From DQG towards DQG+T1+T2, one inequality at a time: HPNO with P–N at 3.3 Å, (7e, 7o)

The model geometry is planar Cs, with these bond lengths in Å: N–O 1.19; P–N 1.65; P–H 1.43. Angles: O–N–P 140°, H–P–N 92°. Dihedral: O–N–P–H 180°. From there P–N is set to 3.3 Å, the pieces moving rigidly. H is the Coulomb Hamiltonian of 7 electrons in the 7 natural orbitals of a ²A″ CASSCF/cc-pVDZ solution, with 12 inner orbitals (9 a′, 3 a″) kept full. This finite model is defined by its integrals in double precision, and its lower bounds say nothing about the continuum.

Orbitals (Cs labels; main atomic weights; outer means beyond the valence shells):
1 (a′): mainly s; N 2s 79%, O 2p 12%
2 (a′): σ(N–O); O 2p 49%, N 2p 47%
3 (a′): in-plane π(N–O); O 2p 60%, N 2p 39%
4 (a″): π*(N–O); N 2p 80%, O 2p 20%
5 (a′): in-plane π*(N–O); N 2p 59%, O 2p 39%
6 (a′): σ*(N–O); N 2p 39%, O 2p 29%
7 (a′): outer N s

The determinant Φ with occupations |2221000⟩ and unpaired spins up lies at −470.4513 hartree. E is H's lowest doublet eigenvalue, in millihartree (mEh) from there, and −E will be called the correlation energy. Starting from the DQG lower bound, how much does each short violated inequality of type T1 or T2 buy?

Energy bounds are rounded outwards (lower ones down, upper ones up). The gaps and percentages that follow come from the printed numbers.

⟨H⟩ is linear in the one- and two-electron density matrices (the moments), so its minimum under conditions that every state obeys is a lower bound, here certified in interval arithmetic. The minimizing moments are called the optimum. With annihilators a, occupations n = a†a and their total N, ⟨B†B⟩ ≥ 0 for any linear combination B of monomials aa (D), a†a† (Q) or a†a (G). For aaa (T1) or a†aa (T2), the three-electron terms cancel in ⟨B†B + BB†⟩ ≥ 0. With S_z = S = 1/2, the sum rules are ⟨X(N↑ − 4)⟩ = ⟨X(N↓ − 3)⟩ = ⟨XS₊⟩ = 0 for X = 1 or a†a.

Full CI (364 ²A″ functions) gives a state Ψ with the leading weights |2221000⟩ 0.936, |2201200⟩ 0.032, |2111110⟩ 0.013, |2021020⟩ 0.0047, |2211100⟩ 0.0028, |0221200⟩ 0.0022 and occupations 1.987, 1.972, 1.916, 1.000, 0.089, 0.028, 0.007. Ψ proves E ≤ −113.163 and is numerically exact, so a lower bound's gap to that is its own slack. DQG gives E ≥ −122.16, a gap of 8.0% of the correlation energy, and DQG+T1+T2 gives E ≥ −113.549 (0.34%, in 9.6 s). Each step below finds a few monomials that expose a violation in the last optimum, imposes the condition on all their combinations (a small block of its matrix), and minimizes again. Progress is given as a share of the way from DQG to DQG+T1+T2. Moments are uncertified, and those of the DQG optimum include the occupations 1.983, 1.969, 1.906, 0.999, 0.101, 0.031, 0.011.

Step 1. The optimum violates T1 on orbitals 2 [σ(N–O)] and 4 [π*(N–O)]. For B = a₄↓a₄↑a₂↓ (braces are anticommutators), {B†, B} = n₂↓n₄↑n₄↓ + (1−n₂↓)(1−n₄↑)(1−n₄↓) = 1 − n₂↓ − n₄↑ − n₄↓ + n₂↓n₄↑ + n₂↓n₄↓ + n₄↑n₄↓ has the rounded mean 0.0000 in Ψ, but −0.0017 in that optimum. Then E ≥ −122.14, up by 0.02, and 0.2% of the way.

Step 2. The optimum violates T2 on orbitals 4 [π*(N–O)] and 5 [in-plane π*(N–O)]. For B = a†₅↓a₄↓a₄↑, {B†, B} = n₄↑n₄↓(1−n₅↓) + (1−n₄↑)(1−n₄↓)n₅↓ = n₅↓ + n₄↑n₄↓ − n₄↑n₅↓ − n₄↓n₅↓ has the rounded mean 0.0000 in Ψ, but −0.0014 in that optimum. Then E ≥ −122.13, up by 0.01, and 0.3% of the way.

Step 3. The optimum violates T1 on orbitals 1 [mainly s], 3 [in-plane π(N–O)] and 5 [in-plane π*(N–O)]. Take B₁ = a₃↓a₁↓a₁↑ and B₂ = a₅↓a₅↑a₃↓.
rounded mean of | Ψ | after step 2
{B₁†, B₁} = n₁↑n₁↓n₃↓ + (1−n₁↑)(1−n₁↓)(1−n₃↓) = 1 − n₁↑ − n₁↓ − n₃↓ + n₁↑n₁↓ + n₁↑n₃↓ + n₁↓n₃↓ | 0.9491 | 0.9478
{B₂†, B₂} = n₃↓n₅↑n₅↓ + (1−n₃↓)(1−n₅↑)(1−n₅↓) | 0.0028 | 0.0025
{B₁†, B₂} = [n₃↓ + (1−n₃↓)]a†₁↑a†₁↓a₅↓a₅↑ = a†₁↑a†₁↓a₅↓a₅↑ | −0.0456 | −0.0610
In the last column the cross term's size exceeds the Cauchy–Schwarz limit √(0.9478×0.0025) = 0.0487. For B = B₁ + 12B₂, ⟨B†B + BB†⟩ = 0.9478 + 144×0.0025 − 24×0.0610 = −0.1562, against 0.2579 in Ψ. Then E ≥ −122.10, up by 0.03, and 0.7% of the way.

Step 4. The optimum violates T1 on orbitals 1 [mainly s], 3 [in-plane π(N–O)] and 5 [in-plane π*(N–O)]. Take B₁ = a₅↓a₁↓a₁↑ and B₂ = a₅↓a₃↓a₃↑.
rounded mean of | Ψ | after step 3
{B₁†, B₁} = n₁↑n₁↓n₅↓ + (1−n₁↑)(1−n₁↓)(1−n₅↓) = 1 − n₁↑ − n₁↓ − n₅↓ + n₁↑n₁↓ + n₁↑n₅↓ + n₁↓n₅↓ | 0.0411 | 0.0433
{B₂†, B₂} = n₃↑n₃↓n₅↓ + (1−n₃↑)(1−n₃↓)(1−n₅↓) | 0.0028 | 0.0013
{B₁†, B₂} = [n₅↓ + (1−n₅↓)]a†₁↑a†₁↓a₃↓a₃↑ = a†₁↑a†₁↓a₃↓a₃↑ | 0.0086 | 0.0115
In the last column the cross term's size exceeds the Cauchy–Schwarz limit √(0.0433×0.0013) = 0.0075. For B = B₁ − 3B₂, ⟨B†B + BB†⟩ = 0.0433 + 9×0.0013 − 6×0.0115 = −0.0140, against 0.0147 in Ψ. Then E ≥ −122.06, up by 0.04, and 1.2% of the way.

Step 5. The optimum violates T2 on orbitals 1 [mainly s], 2 [σ(N–O)] and 6 [σ*(N–O)]. Take B₁ = a†₁↓a₂↑a₁↑ and B₂ = a†₆↓a₆↑a₂↑.
rounded mean of | Ψ | after step 4
{B₁†, B₁} = n₁↑(1−n₁↓)n₂↑ + (1−n₁↑)n₁↓(1−n₂↑) = n₁↓ − n₁↑n₁↓ + n₁↑n₂↑ − n₁↓n₂↑ | 0.0026 | 0.0001
{B₂†, B₂} = n₂↑n₆↑(1−n₆↓) + (1−n₂↑)(1−n₆↑)n₆↓ | 0.0017 | −0.0003
{B₁†, B₂} = −[n₂↑ + (1−n₂↑)]a†₁↑a†₆↓a₆↑a₁↓ = −a†₁↑a†₆↓a₆↑a₁↓ | −0.0004 | −0.0011
The last column's −0.0003 for B₂ is already impossible, and the cross term makes it worse. For B = B₁ + B₂, ⟨B†B + BB†⟩ = 0.0001 − 0.0003 − 2×0.0011 = −0.0024, against 0.0035 in Ψ. Then E ≥ −121.97, up by 0.09, and 2.2% of the way.

Step 6. The optimum violates T2 on orbitals 2 [σ(N–O)], 5 [in-plane π*(N–O)] and 6 [σ*(N–O)]. Take B₁ = a†₅↑a₅↓a₂↓ and B₂ = a†₆↑a₆↓a₂↓.
rounded mean of | Ψ | after step 5
{B₁†, B₁} = n₂↓(1−n₅↑)n₅↓ + (1−n₂↓)n₅↑(1−n₅↓) = n₅↑ − n₂↓n₅↑ + n₂↓n₅↓ − n₅↑n₅↓ | 0.0096 | 0.0107
{B₂†, B₂} = n₂↓(1−n₆↑)n₆↓ + (1−n₂↓)n₆↑(1−n₆↓) | 0.0012 | −0.0002
{B₁†, B₂} = [n₂↓ + (1−n₂↓)]a†₅↓a†₆↑a₆↓a₅↑ = a†₅↓a†₆↑a₆↓a₅↑ | −0.0024 | −0.0036
The last column's −0.0002 for B₂ is already impossible, and the cross term makes it worse. For B = B₁ + 2B₂, ⟨B†B + BB†⟩ = 0.0107 − 4×0.0002 − 4×0.0036 = −0.0045, against 0.0048 in Ψ. Then E ≥ −121.89, up by 0.08, and 3.1% of the way.

Step 7. The optimum violates T2 on orbitals 2 [σ(N–O)], 5 [in-plane π*(N–O)] and 6 [σ*(N–O)]. Take B₁ = a†₂↑a₅↓a₂↓ and B₂ = a†₆↑a₆↓a₅↓.
rounded mean of | Ψ | after step 6
{B₁†, B₁} = (1−n₂↑)n₂↓n₅↓ + n₂↑(1−n₂↓)(1−n₅↓) = n₂↑ − n₂↑n₂↓ − n₂↑n₅↓ + n₂↓n₅↓ | 0.0096 | 0.0094
{B₂†, B₂} = n₅↓(1−n₆↑)n₆↓ + (1−n₅↓)n₆↑(1−n₆↓) | 0.0061 | 0.0037
{B₁†, B₂} = −[n₅↓ + (1−n₅↓)]a†₂↓a†₆↑a₆↓a₂↑ = −a†₂↓a†₆↑a₆↓a₂↑ | 0.0067 | 0.0075
In the last column the cross term's size exceeds the Cauchy–Schwarz limit √(0.0094×0.0037) = 0.0059. For B = B₁ − B₂, ⟨B†B + BB†⟩ = 0.0094 + 0.0037 − 2×0.0075 = −0.0019, against 0.0023 in Ψ. Then E ≥ −121.86, up by 0.03, and 3.5% of the way.

Step 8. The optimum violates T2 on orbitals 1 [mainly s], 2 [σ(N–O)] and 6 [σ*(N–O)]. Take B₁ = a†₆↑a₂↓a₁↑ and B₂ = a†₁↓a₆↓a₂↓.
rounded mean of | Ψ | after step 7
{B₁†, B₁} = n₁↑n₂↓(1−n₆↑) + (1−n₁↑)(1−n₂↓)n₆↑ = n₆↑ + n₁↑n₂↓ − n₁↑n₆↑ − n₂↓n₆↑ | 0.9736 | 0.9753
{B₂†, B₂} = (1−n₁↓)n₂↓n₆↓ + n₁↓(1−n₂↓)(1−n₆↓) | 0.0019 | −0.0001
{B₁†, B₂} = −[n₂↓ + (1−n₂↓)]a†₁↑a†₁↓a₆↓a₆↑ = −a†₁↑a†₁↓a₆↓a₆↑ | 0.0174 | 0.0325
The last column's −0.0001 for B₂ is already impossible, and the cross term makes it worse. For B = B₁ − 19B₂, ⟨B†B + BB†⟩ = 0.9753 − 361×0.0001 − 38×0.0325 = −0.2958, against 0.9983 in Ψ. Then E ≥ −121.82, up by 0.04, and 3.9% of the way.

Some later steps, taken in the same way:
step | type | the block's lowest eigenvalue | E ≥ | of the way | gap over −E
10 | T1 | −0.00095 | −121.77 | 4.5% | 7.6%
15 | T2 | −0.0012 | −121.67 | 5.7% | 7.5%
20 | T1 | −0.00087 | −121.45 | 8.2% | 7.3%
30 | T1 | −0.00050 | −121.36 | 9.3% | 7.2%
40 | T1 | −0.00047 | −121.14 | 12% | 7.0%

At step 10, withdrawing the block of step 1, 2, 3, 4, 5, 6, 7 or 8 would cost 0.02, 0.01, 0.05, 0.04, 0.12, 0.09, 0.03 or 0.04 mEh. After step 40, the whole matrices still have an eigenvalue of −0.0038 in T1 and −0.0050 in T2.